10 repelling beads joined by 11 springs

Classical beads a to j move in three dimensions. Each of the springs ab, bc, bj, cd, de, di, ef, ej, fg, gh, gi has the energy r²/2, and each of the 45 pairs of beads adds 1/r, r being their distance. Springs can cross. Enclose the lowest energy E₀.

Bounds are rounded outwards (lower ones down, upper ones up), the best c down, and energies in other dimensions up. Gaps come from the printed bounds.

For any w > 0, 1/r ≥ m(w) − wr²/2 with m = (3/2)w^(1/3), and equality at w = 1/r³. Giving each pair a weight w leaves Σ m(w) plus a quadratic form in the positions, with the matrix Ω = L − L(w), where L is the springs' graph Laplacian and L(w) that of the weights. So Ω ⪰ 0 proves E₀ ≥ Σ m(w).

Equal weights. The degrees are 1, 3, 2, 3, 3, 2, 3, 1, 2, 2, and det(λ − L) = λ(λ − 2)(λ² − 6λ + 6)(λ³ − 6λ² + 8λ − 2)(λ³ − 8λ² + 18λ − 10). Its lowest nonzero root, 0.32487, must cover the eigenvalue 10w of L(w), so w = 0.03248 (rounded down) and E₀ ≥ 21.53.

Paths. There are 11, 16, 10, 5, 2, 1 pairs at graph distances D = 1, 2, 3, 4, 5, 6. Try w = c/D³. By Cauchy–Schwarz a pair's r² is at most D times the sum of r² along a shortest path, so it loads each spring there by c/D², shared equally among such paths. The loads, divided by c, are
cd di ef ej: 1 + 3/4 + 4/9 + (5/2)/16 + 1/25 + (1/2)/36 = 2.4046
de: 1 + 4/4 + 2/9 = 2.2222
bc bj fg gi: 1 + 3/4 + 2/9 + (3/2)/16 + 1/25 + (1/2)/36 = 2.1199
ab gh: 1 + 2/4 + 2/9 + 2/16 + 1/25 + 1/36 = 1.915
Loads up to 1 keep Ω ⪰ 0, so c ≈ 0.4159. The unrounded c gives m ≈ 1.1196, 0.5598, 0.3732, 0.2799, 0.2239, 0.1866 and E₀ ≥ 27.03. Testing Ω directly allows c = 0.4812, for 28.38.

Free weights. E is convex in the Gram matrix of the beads, so its minimum in 9 dimensions is easy to find, and its unrounded distances give the best w, here rounded down.
pairs | D | r | w | m
ab gh | 1 | 1.242 | 0.521 | 1.2070
bc bj fg gi | 1 | 1.321 | 0.433 | 1.1348
cd di ef ej | 1 | 1.394 | 0.368 | 1.0749
de | 1 | 1.318 | 0.436 | 1.1374
ac aj fh hi | 2 | 2.396 | 0.0726 | 0.6258
bd be dg eg | 2 | 2.455 | 0.0676 | 0.6110
ce df dj ei | 2 | 2.064 | 0.113 | 0.7252
ci fj | 2 | 2.754 | 0.0478 | 0.5444
cj fi | 2 | 1.756 | 0.184 | 0.8532
ad ae dh eh | 3 | 3.667 | 0.0202 | 0.4085
bf bi cg gj | 3 | 3.843 | 0.0176 | 0.3902
cf ij | 3 | 3.266 | 0.0286 | 0.4587
af ai ch hj | 4 | 5.061 | 0.00771 | 0.2963
bg | 4 | 4.729 | 0.00945 | 0.3171
ag bh | 5 | 5.972 | 0.00469 | 0.2511
ah | 6 | 7.214 | 0.00266 | 0.2078
Ω has the diagonal 0.271, 1.428, 0.728, 1.426, 1.426, 0.728, 1.428, 0.271, 0.728, 0.728, and exact elimination finds only the positive pivots 0.271, 0.581, 0.377, 0.577, 1.15, 0.384, 0.598, 0.005, 0.002. So E₀ ≥ 29.357. Weights of 14 digits (<0.01 s) give 29.378530, and with the best of 150 descents in 3D,
29.378530 ≤ E₀ ≤ 29.378531.

Relative to the upper bound, the gap is 27% with equal weights, 8.0% with paths, 3.4% with the best c and under 0.0001% with free weights. The relaxed optimum spans 2 dimensions (numerically), with Σx² = 44.8, 3.95 along its principal axes. In a ground state the form ½ Σ Ω_ij x_i·x_j of the 14-digit weights can't exceed their gap, 1×10⁻⁶. Past its lowest 3, the eigenvalues of that Ω exceed 0.12, so the squared distances from a plane sum to at most 2×10⁻⁵. In 1D the best found is 44.082.